Proving the ground-state spin of ions of spin 1 and 3/2 joined by a ligand at 105° as the hopping varies

The cluster has seven orbitals and nine electrons, with model parameters in eV:
- ion A: orbitals d₁ and d₂ at ε = −5.4; U = 5, J = 0.8
- ligand L: orbitals x and y at ε = −6; U = 3, J = 0.6
- ion B: orbitals d₁, d₂ and d₃ at ε = −8.8; U = 5, J = 0.8
Each atom has Σ εᵢnᵢ + U Σ nᵢ↑nᵢ↓, plus Kanamori's (U − 5J/2)nᵢnⱼ − 2J Sᵢ·Sⱼ + J(c†ᵢ↑c†ᵢ↓cⱼ↓cⱼ↑ + h.c.) for each pair of its orbitals. The hopping −t Σσ (c†ᵢσ cⱼσ + h.c.) has t = 0.95 for A(d₁)–L(x); t = −0.95 for B(d₁)–L(x); t = 0.73 for A(d₁)–L(y) and B(d₁)–L(y).

Let H(λ) be this Hamiltonian with every hopping multiplied by λ. E(S) is the finite model's lowest energy with nine electrons and total spin S. Which spin is lowest at each point of 2 ≤ λ ≤ 2.4?

Lower bounds are rounded down, intervals where the spin is proved are rounded inwards, and those that contain a crossing outwards. Percentages come from the printed intervals.

Values on a grid prove nothing in between, but each E is a minimum of functions linear in λ, and so is concave. It therefore lies above the chord through any two lower bounds, between their points, and below the straight line ⟨H(λ)⟩ of any one trial state, whose slope is that state's hopping energy per unit λ. The lower bounds below come from verified Cholesky factorizations (the numbers of multiplets are 490 for S = 1/2 and 224 for S = 3/2; 0.6 s in all), and the lines from the lowest state at each point, rounded upwards.

λ | E(1/2) ≥ | line above E(1/2) | E(3/2) ≥ | line above E(3/2) | other spins ≥
2 | −41.4109 | −37.3751 − 2.0178λ | −41.3975 | −37.4018 − 1.9978λ | −41.3740
2.1 | −41.6144 | −37.3081 − 2.0505λ | −41.5989 | −37.3381 − 2.0289λ | −41.5714
2.2 | −41.8210 | −37.2431 − 2.0807λ | −41.8033 | −37.2763 − 2.0576λ | −41.7714
2.23 | −41.8835 | −37.224 − 2.0894λ | −41.8817 | −35.1322 − 3.0266λ | −41.8319
2.4 | −42.2427 | −37.1187 − 2.1349λ | −42.4006 | −35.016 − 3.0768λ | −42.1784

The lines above E(1/2) from λ = 2.1 and 2.2 meet at λ ≈ 2.1523, at a height of −41.7214. The nearest rival chord, under E(3/2), is at −41.7058 there and clears both ends too, so S = 1/2 on that whole interval. Between λ = 2.4 and 2.23, the chord under E(1/2) minus the line −35.016 − 3.0768λ above E(3/2) goes from 0.15762 to −0.006236, which gives S = 3/2 from 2.4 down to 2.237. The points were chosen one at a time, each near the middle of a long stretch that was still open. Using every interval's chords and the lines from its two ends, they decide this much:

point added | proved | share of the range left open
2 and 2.4 | S = 1/2 on (2, 2.026); S = 3/2 on (2.242, 2.4) | 54%
2.1 | S = 1/2 on (2, 2.124); S = 3/2 on (2.24, 2.4) | 29%
2.2 | S = 1/2 on (2, 2.219); S = 3/2 on (2.238, 2.4) | 4.8%
2.23 | S = 1/2 on (2, 2.2317); S = 3/2 on (2.2322, 2.4) | 0.13%

The doublet and the quartet cross somewhere in 2.2317 ≤ λ ≤ 2.2322. At λ = 2.23 their lines' slopes are −2.0894 and −3.0266, so raising λ favours the quartet.